Stability against breakup of ⁷Li p̄ μ⁻ μ⁻

Four point charges move in continuous three-dimensional space, with H = Σ pᵢ²/2mᵢ + Σᵢ<ⱼ qᵢqⱼ/rᵢⱼ and ħ = 1. Particles 1 to 4 are ⁷Li, p̄, μ⁻, μ⁻, with charges +3, −1, −1, −1 and masses 61.84, 8.88, 1, 1 in muon masses, so that energies are in muonic hartree. Only Coulomb forces act, and nothing decays. E is the bottom of the spectrum, at zero total momentum, with identical particles symmetric in space. Labels such as 12 name groups of particles. Is there a bound state, and by how much?

All bounds are rounded outwards (lower ones down, upper ones up). Percentages come from the printed numbers and, except the first trial function's, are rounded down.

By the HVZ theorem the continuum starts at the lowest breakup into two fragments. A trial energy proves binding only against lower bounds on those. A fragment with no attraction counts as 0, and a pair with attraction −g/r and ν = 1/mᵢ + 1/mⱼ has −g²/(2ν). Triples are bounded below by a verified local energy (Barta) or by their pairs. Upper bounds come from Gaussians or from their own breakups. Rounded outwards:
12 (⁷Li p̄): g = 3, ν = 1/61.84 + 1/8.88, energy [−34.943, −34.942]
13 (⁷Li μ⁻), 14: g = 3, ν = 1/61.84 + 1, energy [−4.429, −4.428]
123 (⁷Li p̄ μ⁻), 124: [−37.003, −36.938], at least 5.7% below its pair 12
134 (⁷Li μ⁻ μ⁻): [−7.172, −7.159], at least 61% below its pair 13

The breakups, up to symmetry, are:
fragments | their charges | energy
123 + 4 | +1, −1 | [−37.003, −36.938]
12 + 34 | +2, −2 | [−34.943, −34.942]
134 + 2 | +1, −1 | [−7.172, −7.159]
13 + 24 | +2, −2 | [−4.429, −4.428]
234 + 1 | −3, +3 | 0
The lowest is 123 + 4. If the lowest breakup has oppositely charged fragments, their 1/r tail binds them. Here every breakup is of that type. So the system is bound whatever a trial function gives.

A first trial function is exp(−Σ aᵢⱼrᵢⱼ²), with a₁₂ = 150, a₁₃ = a₁₄ = 0.75 and the rest zero. Its kinetic energy is (3/2)Σaν ≈ (3/2)(150 × 0.1288 + 2 × 0.75 × 1.016) ≈ 31.3. Each ⟨1/r⟩ is √(8/(πΩ)), where Ω is the pair's resistance in a network of conductances aᵢⱼ: Ω₁₂ = 0.006667, Ω₁₃ = Ω₁₄ = 1.333, Ω₂₃ = Ω₂₄ = 1.340, Ω₃₄ = 2.667. The potential energy is −3 × 19.54 − 6 × 1.382 + 2 × 1.379 + 0.9771 ≈ −63.2. The total, about −31.9, is 14% short of −37.003.

Sums of such Gaussians, symmetrized and with every aᵢⱼ locally optimized as a random search adds terms, under a growing cap on their widths, give in ball arithmetic the upper bounds U. Margins are relative, and rounded down.
Gaussians | U | margin below −37.003 | below −36.938 (no proof) | seconds
1 | −32.2 | −13.0% | −12.9% | 0.03
3 | −37.2 | 0.532% | 0.709% | 0.1
8 | −37.7 | 1.88% | 2.06% | 0.3
20 | −37.822 | 2.21% | 2.39% | 1.7
60 | −37.837 | 2.25% | 2.43% | 3.7
200 | −37.838 | 2.25% | 2.43% | 18

U first passes −37.003 with three Gaussians. The system is bound, by at least 0.835. A separate splitting of H into triples gives E ≥ −37.95, so the binding energy is at most 1.02.

In the last trial state (⟨1/r⟩ is rounded so as to raise the energy, and ⟨r⟩ is uncertified):
pairs | qᵢqⱼ | ⟨1/r⟩ | ⟨r⟩ | ⟨r⟩ of the pair alone
12 | −3 | 23.271 | 0.0645 | 0.0644
13, 14 | −3 | 1.6909 | 0.933 | 0.508
23, 24 | +1 | 1.6696 | 0.936 | –
34 | +1 | 0.94532 | 1.42 | –